Grand potential of free fermions on the dual martini lattice with two types of bond at T = 1

The infinite dual martini lattice has sites A and B in each cell (r₁,r₂). With a bare letter meaning cell 0, the bonds of type 1 are the translates of A–A(1,0), A–A(0,1), A–A(1,−1), A–B and A–B(−1,0); those of type 2 are the translates of A–B(0,−1). Spinless fermions hop with the one-particle matrix h, whose elements are −1 on type 1 and −2 on type 2, at zero chemical potential. With Boltzmann's constant 1, bound W = −T ln 2 − Ω, where Ω is the grand potential per site.

Bounds are rounded outwards (lower ones down, upper ones up), and the gaps between them come from the printed numbers.

Over h's eigenvalues ε, Ω = ⟨ε⟩/2 − T⟨ln 2cosh(ε/2T)⟩. So W is the mean of g(x) = ln cosh((1/2)√x) over the spectrum of x = h². As a sum of T ln(1 + x/ν²) over Matsubara frequencies ν, g has derivatives of alternating sign. The absolute entries of h map the site weights (2, 1) to (16, 8), at most 8 times as much, so x ≤ 64.

Summing the squares in a row of hᵏ gives the diagonal of h²ᵏ.
At A, h²: 2² + 8×1² = 12; h⁴: 12² + 4×4² + 6×3² + 10×2² + 10×1² = 312; h⁶: 2×35² + 4×33² + 2×32² + 2×23² + 2×14² + 7×12² + 2×11² + 4×10² + 6×8² + 2×5² + 3×4² + 14×3² + 4×2² + 10×1² = 12588.
At B, h²: 2² + 2×1² = 6; h⁴: 6² + 4×3² + 8×2² + 6×1² = 110; h⁶: 32² + 2×23² + 3×12² + 2×11² + 3×10² + 4×9² + 4×8² + 2×5² + 5×4² + 6×3² + 8×2² + 6×1² = 3858.

For k = 0, 1, …, the moments mₖ = ⟨xᵏ⟩ begin 1, 9, 211, 8223, 389331, 19958629, 1067681839, 58724775419. The means of (64 − x)xᵏ begin 55, 365, 5281, 136941, 4958555, 209670417.

A Gauss, Radau or Lobatto rule replaces the spectrum by a few weighted nodes with the same moments up to order K, fixing none, one or both ends of x's range as nodes. The others are the roots of a polynomial that is orthogonal under the weight which vanishes at those ends. The rule integrates a Hermite interpolant of g, whose remainder has one sign, so rules with a node at 0 give lower bounds and the others upper bounds.
K = 1: Lobatto gives (55/64) g(0) + (9/64) g(64), so W ≥ 0.465.
   Gauss gives g(9), so W ≤ 0.856.
K = 2: Radau gives (130/211) g(0) + (81/211) g(211/9), so W ≥ 0.666.
   Radau gives (605/631) g(73/11) + (26/631) g(64) ≈ 0.641 + 0.136, so W ≤ 0.777.
K = 3: Lobatto gives 0.4652 g(0) + 0.5093 g(5281/365) + 0.02548 g(64) ≈ 0 + 0.627 + 0.084, so W ≥ 0.711.
   Gauss, from the roots of 65x² − 3162x + 14743, gives 0.9011 g(5.223) + 0.098865 g(43.423) ≈ 0.4924 + 0.2573, so W ≤ 0.750.
K = 4: Radau, from the roots of 14743x² − 884463x + 7265556, gives 0.33255 g(0) + 0.60688 g(9.823) + 0.060566 g(50.17) ≈ 0 + 0.5562 + 0.1726, so W ≥ 0.728.
   Radau, from the roots of 78615x² − 2802095x + 11047252, gives 0.8509 g(4.514) + 0.1334 g(31.13) + 0.01572 g(64) ≈ 0.4102 + 0.2802 + 0.0520, so W ≤ 0.743.
K = 5: Lobatto, from the roots of x² − 49.1836x + 336.432, gives 0.2709 g(0) + 0.64460 g(8.2112) + 0.073889 g(40.972) + 0.01062 g(64) ≈ 0 + 0.51246 + 0.18539 + 0.03512, so W ≥ 0.7329.
   Gauss, from the roots of 1208081x³ − 93738976x² + 1629756546x − 4822935041, gives 0.76258 g(3.7152) + 0.19515 g(19.912) + 0.042268 g(53.966) ≈ 0.30995 + 0.30238 + 0.12598, so W ≤ 0.7384.

Gaps are relative to the last row's midpoint, W ≈ 0.736, and some odd K are skipped.
K | W ≥ | W ≤ | gap/W
6 | 0.7346 | 0.7368 | 0.30%
7 | 0.73516 | 0.73605 | 0.12%
8 | 0.73542 | 0.73580 | 0.052%
10 | 0.735580 | 0.735647 | 0.0091%
12 | 0.735605 | 0.735618 | 0.0018%
14 | 0.7356097 | 0.7356120 | 0.00031%
16 | 0.73561067 | 0.73561110 | 5.8×10⁻⁵%
These rules and 20 exact moments took 0.1 s. The high-temperature series begins 9/8 − 211/192 + 2741/960 − 735403/71680 ≈ −7.378, with growing terms from the second on. At K = 8, knowing only x ≤ 128 gives W ≤ 0.73594, and having no ceiling W ≤ 0.73605, which multiply the gap by 1.4 and 1.7.

Now reverse the hopping's sign on the A–B(−1,0) bonds.
At A, h²: 2² + 8×1² = 12; h⁴: 12² + 2×4² + 2×3² + 8×2² + 14×1² = 240; h⁶: 2×29² + 28² + 2×27² + 2×21² + 19² + 11² + 2×10² + 3×8² + 7² + 2×6² + 5² + 8×4² + 13×3² + 6×2² + 13×1² = 6108.
At B, h²: 2² + 2×1² = 6; h⁴: 6² + 2×3² + 6×2² + 8×1² = 86; h⁶: 28² + 19² + 11² + 3×7² + 2×6² + 5² + 6×4² + 5×3² + 9×2² + 11×1² = 1698.
The moments become 1, 9, 163, 3903, 109971, 3451429, …, first differing at m₂. With the same K for both models, it takes K = 4 to prove that this lowers Ω, by W ≥ 0.748 against the old bound, W ≤ 0.743.